Exactly solvable pieces for the SU(4) Heisenberg model on the hyperkagome lattice

SU(4) spins, each with four colours, sit on the infinite hyperkagome lattice (corner-sharing triangles in three dimensions). Its 3D cell has six sites (A1 to A6), and A4(0,1,0) is A4 shifted by (0,1,0) cells. Each cell's twelve bonds are equivalent, with J = 1: A1–A2, A1–A3, A1–A4, A1–A5, A2–A4(0,1,0), A2–A5, A2–A6(1,1,0), A3–A4, A3–A5(0,0,1), A3–A6, A4–A6(1,0,0), A5–A6(0,0,−1).
H = Σ J Pᵢⱼ counts each bond once, and Pᵢⱼ swaps two sites' colours. Bound the ground-state energy per site, e.

Decimal bounds are rounded outwards (lower ones down, upper ones up). Gaps and percentages come from the printed numbers.

Let p be the mean of ⟨P⟩ over the bonds. There are 2 bonds per site, so e = 2p. An operator inequality on a small piece, averaged over its symmetry copies, constrains p in any state. Minimizing e under such constraints gives a lower bound. A piece's sites are numbered as listed. The sum C of all swaps within a set equals Σ (column − row) over the boxes of its Young diagram, which has at most four rows, and subsets' diagrams combine by the Littlewood–Richardson rule. Diagrams are given by row lengths, in the order of the C terms.

Single bonds allow −1 ≤ p ≤ 1, so e ≥ −2, with the optimum p = −1.

Stars.
(a) On the four-arm star {A1, A2, A3, A4, A5}, P₁₂+P₁₃+P₁₄+P₁₅ = C(1…5) − C(2…5) has minimum −3, at [2,1³] [2,1,1] (C = −5, −2), and next −2, for example at [2,2,1] [2,2] (C = −2, 0). Its four bonds give 4p ≥ −3, which the last optimum's −4 violates.
By (a), e = (1/2)(4p) ≥ −3/2, now at p = −3/4.

Simplices gain nothing, as p = −3/4 still satisfies the one inequality kept for these pieces: 3p ≥ −3, from equal weights on the triangle {A1, A2, A5}.

Pieces with weighted inner bonds gain nothing, as p = −3/4 still satisfies both inequalities kept for these pieces: −3p ≥ −3, from weights 1 (2–3) and −2 (1–2, 1–3) on the triangle {A1, A2, A5}; and 3p ≥ −3, from weights 2 (1–2, 1–3) and −1 (2–3) on the triangle {A1, A2, A5}.

Trial states give upper bounds.
A group of n sites, antisymmetrized in n colours, has P = −1 inside. Between groups of n and m sites with s colours in common, ⟨P⟩ = s/(nm).
Colour {A1, A2, A5} with 1,2,3, {A3, A6, A5(0,0,1)} with 2,3,4, {A4, A2(0,−1,0), A6(1,0,0)} with 1,2,4 and {A1(0,0,1), A3(0,0,1), A4(0,0,1)} with 1,3,4, and repeat by (1,1,0), (1,0,1) and (0,1,1). Then p = (12 × (−1) + 12 × 2/9)/24 = −7/18, so e ≤ −7/9 < −0.7777.
Colour {A1, A2, A5, A6(0,0,−1)} with 1,2,3,4, {A3, A4, A6, A5(0,0,1)} with 1,2,3,4 and {A1(0,0,1), A2(0,0,1), A3(0,0,1), A4(0,0,1)} with 1,2,3,4, and repeat by (1,1,2), (1,0,0) and (0,1,0). Then p = (12 × (−1) + 12 × 1/4)/24 = −3/8, so e ≤ −3/4 = −0.75.
Random colours have e = 1/2, and the first state gains 23/18 on that.

Each row keeps the pieces above it, except in the last column. Gaps run from the exact fractions above to the −7/9 of the first state, relative to that gain.
pieces added | inequalities kept for these pieces (the strongest for each left side) | e ≥ | gap | e ≥ from these and single bonds
single bonds | 2 | −2.0000 | 96% | −2.0000
stars | 1 | −1.5000 | 57% | −1.5000
simplices | 1 | −1.5000 | 57% | −2.0000
pieces with weighted inner bonds | 2 | −1.5000 | 57% | −2.0000

So −1.5000 ≤ e ≤ −0.7777.

With unweighted pieces alone, the bound depends on the number of colours as follows:
colours | inequalities that decide | e ≥
2 | 3p ≥ 0 (triangle) | 0
3 | 4p ≥ −2 (four-arm star) | −1
4 | 4p ≥ −3 (four-arm star) | −3/2
5, 6 or 8 | p ≥ −1 (bond) | −2